A ladder of bounds on the lowest ¹Σ⁺, ³Σ⁺ and ³Π levels of BHe₂⁷⁺ (line with spacings R and 3R/2, R = 0.8 bohr)

Two electrons move in the continuum around fixed nuclei: B, He(1) and He(2) lie on a line in that order, with spacings R and 3R/2, where R = 0.8. In atomic units Ĥ = h₁ + h₂ + 1/r₁₂, with h = −∇²/2 − 5/r_B − 2/r_He(1) − 2/r_He(2). Energies omit the nuclear repulsion, 10/0.8 + 4/1.2 + 10/2 ≈ 20.833. The point group is C∞v, of whose rotations about the z axis only multiples of 45° are used to sort the states. In each of the sectors ¹Σ⁺ (totally symmetric), ³Σ⁺ and ³Π (transforming like x), the levels are E₀ ≤ E₁ ≤ …, with each multiplet counted once. Enclose E₀.

Bounds are rounded outwards (lower ones and ρ down, upper ones up). Percentage gaps come from the printed numbers.

The simplest bound unites the centres. With the hydrogen-like g_A = −∇²/2 − 9/r_A, h = (5/9)g_B + (2/9)g_He(1) + (2/9)g_He(2), so dropping the repulsion and filling each g's shells gives at least −81 for singlets (1s²) and −50.625 for triplets (1s 2s). The states of h below −1.89 are counted by the eigenvalues above 1 of its Birman–Schwinger kernel. Expanding that in 1950 Sturmians, with a bound on the rest, shows that eigenvalue number 31 is at most 0.974, so there are only 30: 10×σ + 6×π + 3×δ + φ. Gaussian orbitals |i⟩ approximate those, and 4×σ + 2×π more allow for correlation. Bounds on their residuals prove h ≥ Σ eᵢ|i⟩⟨i| − 1.89(1 − P), where P projects on all 38. These are the main ones used below, with their radius about the centre of charge, their mean inverse distance from each kind of centre (which shows where they sit) and their e:

orbital | √⟨r²⟩ | ⟨1/r_B⟩ | ⟨1/r_He(1)⟩ | ⟨1/r_He(2)⟩ | e
1σ | 0.688 | 4.95 | 1.31 | 0.51 | −16.067
2σ | 0.669 | 1.44 | 2.55 | 0.84 | −8.627
1π | 1.02 | 1.36 | 1.12 | 0.55 | −6.140
3σ | 1.38 | 0.73 | 1.03 | 2.01 | −5.961
4σ | 1.4 | 1.35 | 0.77 | 0.50 | −5.340
2π | 1.4 | 0.80 | 0.87 | 0.75 | −4.108
5σ | 1.6 | 0.86 | 1.04 | 0.57 | −3.974
3π | 2.1 | 0.68 | 0.65 | 0.42 | −3.194
4π | 2.1 | 0.59 | 0.59 | 0.67 | −2.721

¹Σ⁺ has 14·15/2 (σ⊗σ) + 8·9/2 (π⊗π) + 3·4/2 (δ⊗δ) + 1·2/2 (φ⊗φ) = 148 configurations. ³Σ⁺ has 14·13/2 (σ⊗σ) + 8·7/2 (π⊗π) + 3·2/2 (δ⊗δ) = 122 configurations. ³Π has 14·8 (σ⊗π) + 8·3 (π⊗δ) + 3·1 (δ⊗φ) = 139 configurations. Without repulsion a configuration has its bare energy, the sum of its e. A state with an electron outside P is only known to lie above −16.067 − 1.89 = −17.957, a ceiling on every bound from these orbitals. Bazley's projection restores part of the repulsion: by Cauchy–Schwarz, 1/r₁₂ is at least the operator that is (Q r₁₂ Q)⁻¹ on a set Q of configurations and 0 elsewhere, so that replacement lowers every level.

Alone in Q, a configuration is lifted by 1/⟨r₁₂⟩, which is less than its true ⟨1/r₁₂⟩, while the others stay at their bare energies. The lowest few are:

sector | configuration | bare | ⟨r₁₂⟩ | bare + 1/⟨r₁₂⟩ | ⟨1/r₁₂⟩
¹Σ⁺ | (1σ)² | −16.067 − 16.067 = −32.134 | 0.4432 | −29.88 | 3.09
¹Σ⁺ | 1σ 2σ | −16.067 − 8.627 = −24.694 | 0.9262 | −23.61 | 1.47
¹Σ⁺ | 1σ 3σ | −16.067 − 5.961 = −22.028 | 1.773 | −21.46 | 0.756
¹Σ⁺ | 1σ 4σ | −16.067 − 5.340 = −21.407 | 1.118 | −20.51 | 1.27
³Σ⁺ | 1σ 2σ | −16.067 − 8.627 = −24.694 | 0.9931 | −23.69 | 1.17
³Σ⁺ | 1σ 3σ | −16.067 − 5.961 = −22.028 | 1.789 | −21.47 | 0.685
³Σ⁺ | 1σ 4σ | −16.067 − 5.340 = −21.407 | 1.143 | −20.53 | 1.04
³Σ⁺ | 1σ 5σ | −16.067 − 3.974 = −20.041 | 1.480 | −19.37 | 0.834
³Π | 1σ 1π | −16.067 − 6.140 = −22.207 | 0.9798 | −21.19 | 1.22
³Π | 1σ 2π | −16.067 − 4.108 = −20.175 | 1.597 | −19.55 | 0.767
³Π | 1σ 3π | −16.067 − 3.194 = −19.261 | 1.893 | −18.73 | 0.658
³Π | 1σ 4π | −16.067 − 2.721 = −18.788 | 2.184 | −18.33 | 0.575

With Q made of all configurations of the lowest orbitals (37 s in all), each sector's first two levels are bounded as follows:

orbitals | size of Q in ¹Σ⁺ | E₀ ≥ | E₁ ≥ | size of Q in ³Σ⁺ | E₀ ≥ | E₁ ≥ | size of Q in ³Π | E₀ ≥ | E₁ ≥
1 | 1 | −29.878 | −24.694 | 0 | −24.694 | −22.028 | 0 | −22.207 | −20.175
2 | 3 | −29.831 | −23.572 | 1 | −23.688 | −22.028 | 0 | −22.207 | −20.175
4 | 4 | −29.824 | −23.569 | 1 | −23.688 | −22.028 | 2 | −21.186 | −20.175
5 | 7 | −29.819 | −23.522 | 3 | −23.654 | −21.435 | 3 | −21.186 | −20.175
8 | 13 | −29.765 | −23.518 | 7 | −23.647 | −21.432 | 8 | −21.160 | −19.522
12 | 25 | −29.751 | −23.490 | 16 | −23.630 | −21.401 | 14 | −21.158 | −19.521
18 | 47 | −29.735 | −23.485 | 34 | −23.627 | −21.397 | 36 | −21.132 | −19.501
30 | 83 | −29.728 | −23.476 | 63 | −23.621 | −21.392 | 81 | −21.122 | −19.488
34 | 113 | −29.636 | −23.460 | 90 | −23.606 | −21.385 | 108 | −21.104 | −19.460
38 | 148 | −29.479 | −23.387 | 122 | −23.575 | −21.367 | 139 | −21.070 | −19.456

For a normalized ψ of K symmetrized correlated Gaussians, λ = ⟨Ĥ⟩ is an upper bound and r = (Ĥ − λ)ψ is the residual. If λ < ρ ≤ E₁, then (Ĥ − E₀)(Ĥ − ρ) ≥ 0, which gives Temple's E₀ ≥ λ − ‖r‖²/(ρ − λ). Even with half its kinetic energy, h is certified to stay above −32. So with T the electrons' kinetic energy and any s > 0, Ĥ + c ≥ (T + s)/2 for c = 64 + s/2. Dividing the product by Ĥ + c discounts the residual's short wavelengths, and gives the weighted bound E₀ ≥ λ − μ(ρ + c)/(ρ − λ) for a certified μ ≥ 2⟨r|(T + s)⁻¹|r⟩. Both norms are rounded up far enough to cover the rounding of λ.

¹Σ⁺ has ρ = −23.387, s = 20 and c = 74:

K | λ | ‖r‖² | μ | Temple's bound | weighted bound | seconds
2 | −28.608 | 297 | 1.14 | −85.5 | −39.660 | 0.1
4 | −29.008 | 206 | 0.333 | −65.7 | −32.007 | 0.2
8 | −29.154 | 106 | 0.0818 | −47.6 | −29.872 | 0.4
16 | −29.186 | 47.4 | 0.0136 | −37.36 | −29.305 | 0.9
32 | −29.1923 | 24.1 | 0.00163 | −33.35 | −29.2066 | 2.1
64 | −29.19296 | 9.04 | 0.000128 | −30.75 | −29.19408 | 5.3
128 | −29.1930147 | 3.48 | 7.97×10⁻⁶ | −29.793 | −29.1930842 | 15

In the last row ρ − λ = 5.8060147, so the weighted bound subtracts 7.97×10⁻⁶·50.613/5.8060147 ≤ 0.0000695.

³Σ⁺ has ρ = −21.367, s = 20 and c = 74:

K | λ | ‖r‖² | μ | Temple's bound | weighted bound | seconds
4 | −23.225 | 141 | 0.371 | −99.2 | −33.735 | 0.2
8 | −23.437 | 95.2 | 0.159 | −69.5 | −27.480 | 0.4
16 | −23.522 | 66.7 | 0.0555 | −54.5 | −24.878 | 1.2
32 | −23.547 | 33.7 | 0.00932 | −39.1 | −23.773 | 2.4
64 | −23.5514 | 13.6 | 0.00121 | −29.78 | −23.5806 | 5.4
128 | −23.55197 | 4.86 | 9.23×10⁻⁵ | −25.78 | −23.55420 | 15
256 | −23.552008 | 2.22 | 1.21×10⁻⁵ | −24.57 | −23.552300 | 51

In the last row ρ − λ = 2.185008, so the weighted bound subtracts 1.21×10⁻⁵·52.633/2.185008 ≤ 0.000292.

³Π has ρ = −19.456, s = 20 and c = 74 (its Gaussians also reach ³Φ, which Bazley's bound puts above −17.957):

K | λ | ‖r‖² | μ | Temple's bound | weighted bound | seconds
4 | −20.863 | 126 | 0.253 | −110.5 | −30.671 | 0.3
8 | −20.981 | 58.1 | 0.0732 | −59.1 | −23.600 | 0.6
16 | −21.027 | 31.6 | 0.0181 | −41.2 | −21.656 | 1.3
32 | −21.037 | 19.8 | 0.00308 | −33.6 | −21.144 | 3.2
64 | −21.0387 | 7.38 | 0.000504 | −25.71 | −21.0561 | 8.2
128 | −21.03897 | 4.68 | 8.61×10⁻⁵ | −24.00 | −21.04194 | 25
256 | −21.039004 | 2.07 | 2.66×10⁻⁵ | −22.35 | −21.039921 | 81

In the last row ρ − λ = 1.583004, so the weighted bound subtracts 2.66×10⁻⁵·54.544/1.583004 ≤ 0.000917.

Here are the lower bounds together. In brackets is each one's gap to the best upper bound, relative to the ionization energy (the ion's ground energy, from a separate trial function, less this level's upper bound: −16.060 + 29.193 = 13.133 for ¹Σ⁺, −16.060 + 23.552 = 7.492 for ³Σ⁺, −16.060 + 21.039 = 4.979 for ³Π).

method | ¹Σ⁺ | ³Σ⁺ | ³Π
united centres | −81 (394%) | −50.625 (361%) | −50.625 (594%)
bare | −32.134 (22%) | −24.694 (15%) | −22.207 (23%)
Bazley, one configuration | −29.878 (5.2%) | −23.688 (1.8%) | −21.187 (3.0%)
Bazley, 38 orbitals | −29.479 (2.2%) | −23.575 (0.31%) | −21.070 (0.62%)
Temple | −29.793 (4.6%) | −24.57 (14%) | −22.35 (26%)
weighted | −29.1930842 (0.00053%) | −23.552300 (0.0039%) | −21.039921 (0.018%)
E₀ ∈ | [−29.1930842, −29.1930147] | [−23.552300, −23.552008] | [−21.039921, −21.039004]

³Σ⁺ − ¹Σ⁺ is in [5.6407147, 5.6410762], and the first row whose bound on ³Σ⁺ proves that order is "bare". ³Π − ¹Σ⁺ is in [8.1530937, 8.1540802], and the first row whose bound on ³Π proves that order is "bare". Adding at least 20.833 for the centres puts ¹Σ⁺ above −8.361, at least 13.611 above separated ground-state B³⁺ + He²⁺ + He²⁺ (at most −(5 − 5/16)² ≤ −21.972, by a screened 1s² trial function). Adding at least 20.833 for the centres puts ³Σ⁺ above −2.720, at least 11.780 above separated ground-state B⁴⁺ + He⁺ + He²⁺ (−25/2 − 2 = −14.5). The lowest triplet is ³Σ⁺, as the same methods give ³Π ≥ −21.039921, ³Δ ≥ −18.909 and at least −17.957 in every other sector. The last trial functions have these means, which are not bounds (Σ runs over the electrons, and equivalent centres are averaged):

state | kinetic energy | r₁₂ | 1/r₁₂ | Σ1/r_B | Σ1/r_He(1) | Σ1/r_He(2)
¹Σ⁺ | 21.660 | 0.492 | 2.765 | 9.240 | 2.682 | 1.026
³Σ⁺ | 16.978 | 1.07 | 1.091 | 6.257 | 3.741 | 1.427
³Π | 15.404 | 1.09 | 1.099 | 6.122 | 2.394 | 1.073